Ground-state energy in 10 dimensions of jellium with the softened repulsion 1/√(r² + 1)

Identical classical particles lie in 10 dimensions at mean density 1, with the pair energy v(r) = 1/√(r² + 1). A uniform neutralizing background removes the k = 0 Fourier component. Bound e₀, the infimum of the energy per particle e over all periodic configurations, with any cell and any number of particles in it.

Bounds are rounded outwards (lower ones down, upper ones up). Gaps come from the printed bounds, and shares of the slack are rounded so that they add up.

The potential is a mixture of Gaussians, v = ∫ exp(−τr²) dμ with dμ = τ^(−1/2) exp(−τ) dτ/√π. Each is positive and has a positive transform, so it contributes at least the larger of 0 and [(π/τ)⁵ − 1]/2, before the background is subtracted. So split v at τ = π into the narrow part s and the wide part w, with ŵ(k) = ∫₀^π (π/τ)⁵ exp(−π²k²/τ) dμ. Poisson summation gives
e = b + ½ Σ n s(r) + ½ Σ m ŵ(k),
where n is the mean number of partners at distance r, m ≥ 0 is the Bragg intensity at |k| > 0 (1 for each reciprocal vector of a lattice), and transforms use exp(−2πik·x). Both sums are nonnegative, as in Onsager's argument, so e₀ ≥ b = [−ŝ(0) − w(0)]/2 ≈ (−0.0053624 − 0.9878111)/2, which rounds down to −0.4965868.

Crystals, with both sums taken over all shells and their tails bounded:
crystal | first two r (n) | ½ Σ n s | first two k (m) | ½ Σ m ŵ | e, at most
D₁₀⁺ | 1.414 (180), 1.581 (512) | 0.001130 | 1.414 (180), 1.581 (512) | 0.005655 | −0.489801
D₁₀* | 1.072 (20), 1.516 (180) | 0.002134 | 1.32 (180), 1.866 (3380) | 0.013301 | −0.481151
A₁₀* | 1.075 (22), 1.442 (110) | 0.0023334 | 1.254 (110), 1.774 (1980) | 0.0180844 | −0.476168
D₁₀ | 1.32 (180), 1.866 (3380) | 0.001897 | 1.072 (20), 1.516 (180) | 0.032267 | −0.462422
A₁₀ | 1.254 (110), 1.774 (1980) | 0.002150 | 1.075 (22), 1.442 (110) | 0.034654 | −0.459782
ℤ¹⁰ | 1 (20), 1.414 (180) | 0.003658 | 1 (20), 1.414 (180) | 0.080021 | −0.412907

The sums can't both be small. For any radial Schwartz function g, Σ n g(r) − Σ m ĝ(k) = ĝ(0) − g(0), so g ≤ s and ĝ ≥ −ŵ give Cohn and Kumar's bound e₀ ≥ b + [ĝ(0) − g(0)]/2. One shell, the same in r and k, satisfies this identity for every cubic in x = πr² times e⁻ˣ if 2x² − 21x + 42 = 0 and n = m = eˣ/((2/5)x − 1). The larger root is x = 7.812, so r = 1.5769 and n = 1162. A cubic can thus gain at most (1162/2)(1.533×10⁻⁶ + 6.121×10⁻⁶), which rounds up to 0.00445. With x = πr² and y = πk², the transform takes x, x², x³ times e⁻ˣ to 5 − y, 30 − 12y + y², 210 − 126y + 21y² − y³ times e⁻ʸ. So
g = (−0.0125 − 0.00126x + 0.00114x² − (9.21×10⁻⁵)x³) e⁻ˣ has
ĝ = (−0.003941 − 0.0008154y − 0.0007941y² + (9.21×10⁻⁵)y³) e⁻ʸ.
Interval arithmetic proves both inequalities for this pair, which gains 0.0042795: e₀ ≥ −0.4924.

Optimized polynomials, verified in the same way. Gaps are relative to the correlation energy, 0.4898, by which the upper bound undercuts the 0 of uncorrelated particles. The shells (uncertified) are the first with a weight over 0.001 in the relaxed optimum, the cheapest n, m ≥ 0 that obey Poisson's formula to that degree. No configuration need have them.
degree | r (n) | k (m) | lower bound | gap | seconds
3 | 1.577 (1162) | 1.577 (1162) | −0.49214 | 0.48% | 0.08
7 | 1.521 (723), 2.153 (16425) | 1.521 (723), 2.152 (1.64×10⁴) | −0.49111 | 0.27% | 0.09
11 | 1.509 (649), 2.086 (1.03×10⁴) | 1.509 (649), 2.086 (10338) | −0.49088 | 0.22% | 0.1
19 | 1.505 (626), 2.062 (8640) | 1.505 (626), 2.062 (8640) | −0.490799 | 0.20% | 0.2
31 | 1.504 (624), 2.06 (8465) | 1.504 (624), 2.06 (8465) | −0.490793 | 0.20% | 0.2
So −0.490793 ≤ e₀ ≤ −0.489801.

On the D₁₀⁺ crystal, the slack n (s − g)/2 or m (ŵ + ĝ)/2 of the last g is shared as 21.1% at r = 1.414, 10.3% at r = 1.581, 1.7% at r = 2, 44.8% at k = 1.414, 16.8% at k = 1.581, 2.1% at k = 2 and 3.2% farther out.